Concavity between exact solutions for a quadratic-plus-sextic potential in two dimensions

(a) A particle in two dimensions has H = −∇² + V with V = r⁶ − 26r²/3 (ħ²/2m = 1). E₀ is its lowest energy with angular momentum ℓ = 1. Enclose E₀ using nearby potentials whose lowest states are known in closed form.
(b) As in (a), with V = r⁶ − 32r²/3 and ℓ = 2.
(c) As in (a), with V = r⁶ − 38r²/3 and ℓ = 3.

Bounds, including those on roots, are rounded outwards (lower ones down, upper ones up). Gaps and percentages come from the rounded numbers as printed.

(a) Writing ψ = re^(iθ)f(r) makes f a radial function in 4 dimensions, with ∇²f = f″ + 3f′/r and weight r³.

Let λ be the coefficient of r² in V, here −26/3. The lowest level E(λ) is a minimum of linear functions, so it is concave. With φ = e^(−r⁴/4),
  Hφ = [(λ + 6)r²]φ
  H(r²φ) = [(λ + 10)r⁴ − 8]φ
  H(r⁴φ) = [(λ + 14)r⁶ − 24r²]φ
At λ = −4N − 6, H keeps polynomials of degree N in r², times φ. The N + 1 eigenfunctions so found have at most N nodes, so they are the lowest.

N = 0, λ = −6: E = 0.

N = 1, λ = −10: the matrix [[0, −8], [−4, 0]] has the characteristic polynomial E² − 32, with lowest root −4√2, between −5.6569 and −5.6568.

N = 2, λ = −14: the matrix [[0, −8, 0], [−8, 0, −24], [0, −4, 0]] has the characteristic polynomial E(E² − 160), with lowest root −4√10, between −12.6492 and −12.6491.

The chord from N = 0 to 1 lies under the curve, so E₀ ≥ (2/3)(−5.6569) ≥ −3.7713. The chord from N = 2 to 1, continued, lies over it: E₀ ≤ (4/3)(−5.6568) − (1/3)(−12.6492) ≤ −3.326.

A rough trial state does no better. Take f = (1 + 9r²)φ with φ = e^(−3r²/2), so that f′/φ = 15r − 27r³. Averaging over the normalized φ², ⟨rⁿ⁺²⟩/⟨rⁿ⟩ = (n + 4)/6, so ⟨r²⟩ = 2/3, ⟨r⁴⟩ = 2/3, ⟨r⁶⟩ = 8/9, ⟨r⁸⟩ = 40/27 and ⟨r¹⁰⟩ = 80/27. Then
  norm = ⟨81r⁴ + 18r² + 1⟩ = 54 + 12 + 1 = 67
  kinetic = ⟨729r⁶ − 810r⁴ + 225r²⟩ = 648 − 540 + 150 = 258
  potential = ⟨81r¹⁰ + 18r⁸ − 701r⁶ − 156r⁴ − 26r²/3⟩ = 240 + 80/3 − 5608/9 − 104 − 52/9 = −4196/9
and E₀ ≤ (258 − 4196/9)/67 = −1874/603 < −3.1077.

So −3.7713 ≤ E₀ ≤ −3.3260, a gap of 7.2% of the height above the bottom of the well (6.20). Numerically (uncertified) E₀ ≈ −3.62465. On the same scale the lower bound misses it by 2.4%, and the upper bounds −3.3260 and −3.1077 by 4.8% and 8.3%.

(b) Writing ψ = r²e^(2iθ)f(r) makes f a radial function in 6 dimensions, with ∇²f = f″ + 5f′/r and weight r⁵.

Let λ be the coefficient of r² in V, here −32/3. With φ = e^(−r⁴/4),
  Hφ = [(λ + 8)r²]φ
  H(r²φ) = [(λ + 12)r⁴ − 12]φ
  H(r⁴φ) = [(λ + 16)r⁶ − 32r²]φ
At λ = −4N − 8, H keeps polynomials of degree N in r², times φ.

N = 0, λ = −8: E = 0.

N = 1, λ = −12: the matrix [[0, −12], [−4, 0]] has the characteristic polynomial E² − 48, with lowest root −4√3, between −6.9283 and −6.9282.

N = 2, λ = −16: the matrix [[0, −12, 0], [−8, 0, −32], [0, −4, 0]] has the characteristic polynomial E(E² − 224), with lowest root −4√14, between −14.9667 and −14.9666.

The chord from N = 0 to 1 lies under the curve, so E₀ ≥ (2/3)(−6.9283) ≥ −4.6189. The chord from N = 2 to 1, continued, lies over it: E₀ ≤ (4/3)(−6.9282) − (1/3)(−14.9667) ≤ −4.2487.

A rough trial state does no better. Take f = φ = r⁴ e^(−2r²), so that f′/φ = 4/r − 4r. Averaging over the normalized φ², ⟨rⁿ⁺²⟩/⟨rⁿ⟩ = (n + 14)/8, so ⟨1/r²⟩ = 2/3, ⟨r²⟩ = 7/4 and ⟨r⁶⟩ = 63/8. Then
  kinetic = ⟨16r² − 32 + 16/r²⟩ = 28 − 32 + 32/3 = 20/3
  potential = ⟨r⁶ − 32r²/3⟩ = 63/8 − 56/3 = −259/24
and E₀ ≤ 20/3 − 259/24 = −33/8 = −4.125.

So −4.6189 ≤ E₀ ≤ −4.2487, a gap of 4.2% of the height above the bottom of the well (8.91). Numerically (uncertified) E₀ ≈ −4.49620. On the same scale the lower bound misses it by 1.4%, and the upper bounds −4.2487 and −4.1250 by 2.8% and 4.2%.

(c) Writing ψ = r³e^(3iθ)f(r) makes f a radial function in 8 dimensions, with ∇²f = f″ + 7f′/r and weight r⁷.

Let λ be the coefficient of r² in V, here −38/3. With φ = e^(−r⁴/4),
  Hφ = [(λ + 10)r²]φ
  H(r²φ) = [(λ + 14)r⁴ − 16]φ
  H(r⁴φ) = [(λ + 18)r⁶ − 40r²]φ
At λ = −4N − 10, H keeps polynomials of degree N in r², times φ.

N = 0, λ = −10: E = 0.

N = 1, λ = −14: the matrix [[0, −16], [−4, 0]] has the characteristic polynomial (E − 8)(E + 8), with lowest root −8.

N = 2, λ = −18: the matrix [[0, −16, 0], [−8, 0, −40], [0, −4, 0]] has the characteristic polynomial E(E² − 288), with lowest root −12√2, between −16.9706 and −16.9705.

The chord from N = 0 to 1 lies under the curve, so E₀ ≥ (2/3)(−8) ≥ −5.3334. The chord from N = 2 to 1, continued, lies over it: E₀ ≤ (4/3)(−8) − (1/3)(−16.9706) ≤ −5.0098.

A rough trial state does no better. Take f = φ = r⁴ e^(−2r²), so that f′/φ = 4/r − 4r. Averaging over the normalized φ², ⟨rⁿ⁺²⟩/⟨rⁿ⟩ = (n + 16)/8, so ⟨1/r²⟩ = 4/7, ⟨r²⟩ = 2 and ⟨r⁶⟩ = 45/4. Then
  kinetic = ⟨16r² − 32 + 16/r²⟩ = 32 − 32 + 64/7 = 64/7
  potential = ⟨r⁶ − 38r²/3⟩ = 45/4 − 76/3 = −169/12
and E₀ ≤ 64/7 − 169/12 = −415/84 < −4.9404.

So −5.3334 ≤ E₀ ≤ −5.0098, a gap of 2.7% of the height above the bottom of the well (12.1). Numerically (uncertified) E₀ ≈ −5.22589. On the same scale the lower bound misses it by 0.89%, and the upper bounds −5.0098 and −4.9404 by 1.8% and 2.4%.